A waveguide of width 3 with one bulge

x | 0 | 1 | 4 | 6 | 8 | 12 | 15 | 17
ceiling | 3 | 2 | 4 | 6 | 6 | 5 | 5 | 3
floor | 0 | 0 | 0 | 0 | 0 | 0 | 0 | 0

Two hard walls run straight between these heights, and level beyond them. Bound the eigenvalues λₙ of −∇² below the continuum.

Bounds are rounded outwards (lower ones down, upper ones up), and all levels with the potential V are rounded down. Gaps and percentages come from the printed numbers.

The continuum's edge is π²/9 = 1.096623. A cross-section of width w costs at least V = π²/w², so the lowest level of −f″ + Vf is a lower bound. Trial states f(x) times the local transverse ground state instead see W = V + (π²(a² + ab + b²)/3 + (a − b)²/4)/w², where a and b are the floor's and ceiling's slopes. So every level of −f″ + Wf is an upper bound (Born–Huang).

x | w | a, b | Ww²
0 to 1 | 3 to 2 | 0, −1 | 4π²/3 + 1/4 = 13.41
1 to 4 | 2 to 4 | 0, 2/3 | 31π²/27 + 1/9 = 11.44
4 to 6 | 4 to 6 | 0, 1 | 4π²/3 + 1/4 = 13.41
6 to 8 | 6 | 0, 0 | π² = 9.870
8 to 12 | 6 to 5 | 0, −1/4 | 49π²/48 + 1/64 = 10.09
12 to 15 | 5 | 0, 0 | π² = 9.870
15 to 17 | 5 to 3 | 0, −1 | 4π²/3 + 1/4 = 13.41

At the energy edge − κ², the solution that decays on the left starts with f′/f = κ. By Sturm, a level lies lower exactly if f has a node or ends with f′/f < −κ. In unit steps, integrate with each step's least V at κ = 0.86, and with its largest W at κ = 0.82. The integration carries unrounded values.

to x | w there | least V | f′/f | largest W | f′/f
1 | 2 | 1.097 | 0.860 | 3.352 | 1.672
2 | 8/3 | 1.388 | 0.993 | 2.861 | 1.566
3 | 10/3 | 0.888 | 0.783 | 1.609 | 1.134
4 | 4 | 0.617 | 0.594 | 1.030 | 0.842
5 | 5 | 0.395 | 0.398 | 0.838 | 0.693
6 | 6 | 0.274 | 0.222 | 0.536 | 0.480
7 | 6 | 0.274 | 0.111 | 0.274 | 0.214
8 | 6 | 0.274 | 0.023 | 0.274 | 0.046
9 | 23/4 | 0.274 | −0.060 | 0.305 | −0.075
10 | 11/2 | 0.299 | −0.128 | 0.334 | −0.182
11 | 21/4 | 0.326 | −0.183 | 0.366 | −0.297
12 | 5 | 0.358 | −0.222 | 0.404 | −0.453
13 | 5 | 0.395 | −0.237 | 0.395 | −0.890
14 | 5 | 0.395 | −0.261 | 0.395 | −9.1
15 | 5 | 0.395 | −0.301 | 0.395 | node
16 | 4 | 0.395 | −0.376 | 0.838 | –
17 | 3 | 0.617 | −0.208 | 1.490 | –

The first ends above −0.86 with no node, so no level is below 0.3570. The second has a node, so λ₁ ≤ 0.4243. These and finer steps give these levels, where with V only the first is a bound:

step | levels with V | with W
1 | 0.3582, 0.5157, 0.7071, 0.9539 | 0.4080, 0.6082, 0.8987
1/4 | 0.3693, 0.5346, 0.7444, 1.0054 | 0.3940, 0.5839, 0.8449
1/32 | 0.3728, 0.5406, 0.7564, 1.0214 | 0.3903, 0.5777, 0.8310

Cutting off a lead 1.5 widths down with a Robin wall of coefficient κ leaves a tail that costs at least its threshold minus κ². So λₙ is at least the smaller of that and the cut region's n-th level, which finite elements bound by Lehmann–Goerisch. The same functions, with tails that decay at the rate κ, give upper bounds. Binding is the edge minus the upper bound.

n | κ | lower | upper | binding/edge | gap/binding
1 | 0.8428 | 0.386153 | 0.386154 | 64.8% | 0.00014%
2 | 0.7271 | 0.567814 | 0.567815 | 48.2% | 0.00019%
3 | 0.5375 | 0.807576 | 0.807577 | 26.4% | 0.00035%
4 | 0.1905 | 1.06029 | 1.06030 | 3.31% | 0.028%

Neumann cuts at x = 0 and 17 leave level 5 at or above 1.285, so exactly four levels lie below the edge. Of the binding energies of the first four, in steps of 1/32, V gives 102%, 105%, 118% and 207%, and W gives 99%, 98%, 92% and nothing.